Rydberg blockade on a 27-site patch of the kagome lattice, at detuning Δ = 4

27 atoms sit on a triangular grid of spacing 1 (dots are empty):
 .   1   2   3   4   5   6   .
   .   7   .   8   .   9   .
 .  10  11  12  13  14  15   .
   .   .  16   .  17   .   .
18  19  20  21  22  23  24  25
   .  26   .   .   .  27   .
A radius of 2.3 blockades 118 pairs. No such pair may be doubly excited. In units of half the Rabi frequency, H = −Σ σˣᵢ − Δk on the allowed configurations, where k counts excited atoms and Δ = 4. Bound the lowest energy E₀.

Bounds, including those on Hψ/ψ, ⟨k⟩ and the cliques' levels, are rounded outwards (lower ones down, upper ones up). Widths come from the printed bounds.

Keeping the blockade only inside the cliques {1,2,7,10,11}, {3,4,8}, {5,6,9,14,15}, {12,13,16,17,21,22}, {18,19,20,26}, {23,24,25,27} enlarges the space, which can only lower the energy. Each clique is then a superatom whose drive grows as √size, with lowest level −(4 + √(16 + 4×6))/2 > −5.163, −(4 + √(16 + 4×5))/2 = −5, −(4 + √(16 + 4×4))/2 > −4.829 and −(4 + √(16 + 4×3))/2 > −4.646, so E₀ ≥ −5.163 − 2×5 − 2×4.829 − 4.646 = −29.467.

Off-diagonal elements are ≤ 0, so E₀ ≥ min Hψ/ψ for any ψ > 0 (Barta). The N(k) configurations with k excitations leave at most F(k) atoms free to be excited. Take ψ = 1.09ᵏ. Then Hψ/ψ (last column) is lowest for an excited set that leaves the most free:
k | N | such a set | its free atoms | F | −k/1.09 − 4k − 1.09F ≥
0 | 1 | {} | {1…27} | 27 | −29.43
1 | 27 | {18} | {1…9,11…17,21…25,27} | 22 | −28.9
2 | 233 | {1,18} | {4,5,6,8,9,12…17,21…25,27} | 17 | −28.37
3 | 796 | {1,18,25} | {4,5,6,8,9,12,13,14,16,17,21,22} | 12 | −27.84
4 | 1043 | {1,6,18,25} | {8,12,13,16,17,21,22} | 7 | −27.3
5 | 387 | {1,6,8,18,21} | {24,25,27} | 3 | −27.86
6 | 14 | {1,4,15,16,18,27} | {} | 0 | −29.51
So this ψ gives E₀ ≥ −29.51. From above, ψ = 17ᵏ weights the rows by N×289ᵏ, mostly k = 5 (8.7%) and k = 6 (91.2%). The unrounded weights give ⟨k⟩ ≥ 5.911, so E₀ ≤ −(4 + 2/17)⟨k⟩ ≤ −24.33.

Now let ψ be any function of k. Barta gives E₀ ≥ −28.26 if every ratio r(k) = ψ(k+1)/ψ(k) has F(k)r(k) ≤ 28.26 − 4k − k/r(k−1). Rounding each down:
  r(0) = 28.26/27 → 1.046
  r(1) = (28.26 − 4 − 1/1.046)/22 → 1.059
  r(2) = (28.26 − 8 − 2/1.059)/17 → 1.08
  r(3) = (28.26 − 12 − 3/1.08)/12 → 1.123
  r(4) = (28.26 − 16 − 4/1.123)/7 → 1.242
  r(5) = (28.26 − 20 − 5/1.242)/3 → 1.411
and finally 28.26 − 24 − 6/1.411 ≈ 0.0077 ≥ 0. This is a tridiagonal eigenproblem with squared off-diagonals (k+1)F(k) = 27, 44, 51, 48, 35, 18. Rayleigh's upper bound replaces F(k) by its mean (k+1)N(k+1)/N(k), giving 27, 2²×233/27 ≈ 34.5, 3²×796/233 ≈ 30.7, 4²×1043/796 ≈ 21.0, 5²×387/1043 ≈ 9.28, 6²×14/387 ≈ 1.30.

Or each excited atom brings its own factor:
atoms | neighbours | factor | true occupation ≈
18, 25 | 18: {10,19,20,26} | 1.69 | 0.64
1, 6 | 1: {2,3,7,10,11} | 1.62 | 0.87
26, 27 | 26: {16,18,19,20,21} | 1.43 | 0.19
19, 24 | 19: {10,11,16,18,20,21,26} | 0.98 | 0.08
2, 5 | 2: {1,3,4,7,8,10,11,12} | 0.49 | 0.0003
7, 9 | 7: {1,2,3,8,10,11,12,16} | 1.07 | 0.004
3, 4 | 3: {1,2,4,5,7,8,11,12,13} | 1.41 | 0.03
10, 15 | 10: {1,2,7,11,12,16,18,19,20} | 1.41 | 0.07
20, 23 | 20: {10,11,12,16,18,19,21,22,26} | 0.43 | 0.0004
21, 22 | 21: {11,12,13,16,17,19,20,22,23,26} | 1.39 | 0.46
8 | 8: {2,3,4,5,7,9,11,12,13,14,16,17} | 1.25 | 0.88
11, 14 | 11: {1,2,3,7,8,10,12,13,16,19,20,21} | 0.25 | 0.0001
16, 17 | 16: {7,8,10,11,12,13,17,19,20,21,22,26} | 0.96 | 0.004
12, 13 | 12: {2,3,4,7,8,10,11,13,14,16,17,20,21,22} | 0.43 | 0.0003
Of the 2501 configurations, none is worse than the first of these three:
  {5,11,17,25,26} excited, none free: −20 − 1/0.49 − 1/0.25 − 1/0.96 − 1/1.69 − 1/1.43 ≥ −28.374
  none excited, all free: −2×1.62 − 2×0.49 − 4×1.41 − 2×1.07 − 1.25 − 2×0.25 − 4×0.43 − 2×0.96 − 2×1.69 − 2×0.98 − 2×1.39 − 2×1.43 ≥ −28.370
  {3,6,10,17,25,26} excited, none free: −24 − 2/1.41 − 1/1.62 − 1/0.96 − 1/1.69 − 1/1.43 ≥ −28.369
So E₀ ≥ −28.374, against −29.51 with one factor.

Barta's and Rayleigh's bounds, each optimized separately, with parameters counted after symmetry and widths relative to the 1.987 that driving provably gains below −24:
  ψ(k), from the two tridiagonal eigenvalues (6 parameters): [−28.2555, −24.4358], 192%
  a factor per excited atom (14 parameters): [−28.3646, −25.8384], 127%
  × a function of k (19 parameters, 0.1 s): [−27.2865, −25.8409], 73%
  × a factor per free atom (33 parameters, 0.5 s): [−26.2816, −25.9658], 16%
  × pair factors at distance 2 in the blockade graph (103 parameters, 4 s): [−26.0827, −25.9697], 5.7%
  eigenvector (all 2501 configurations): [−25.9871, −25.9870]

Eigenvectors also give E₀ ≥ −24.6042 at Δ = 3.75 and −27.3824 at 4.25. By concavity in Δ, the ground state's ⟨k⟩ lies between 4(25.987 − 24.6042) = 5.5312 and 4(27.3824 − 25.987) = 5.5816. So a measurement finds one of the 14 maximum independent sets with probability ≥ ⟨k⟩ − 5 ≥ 0.5312 (numerically 0.63).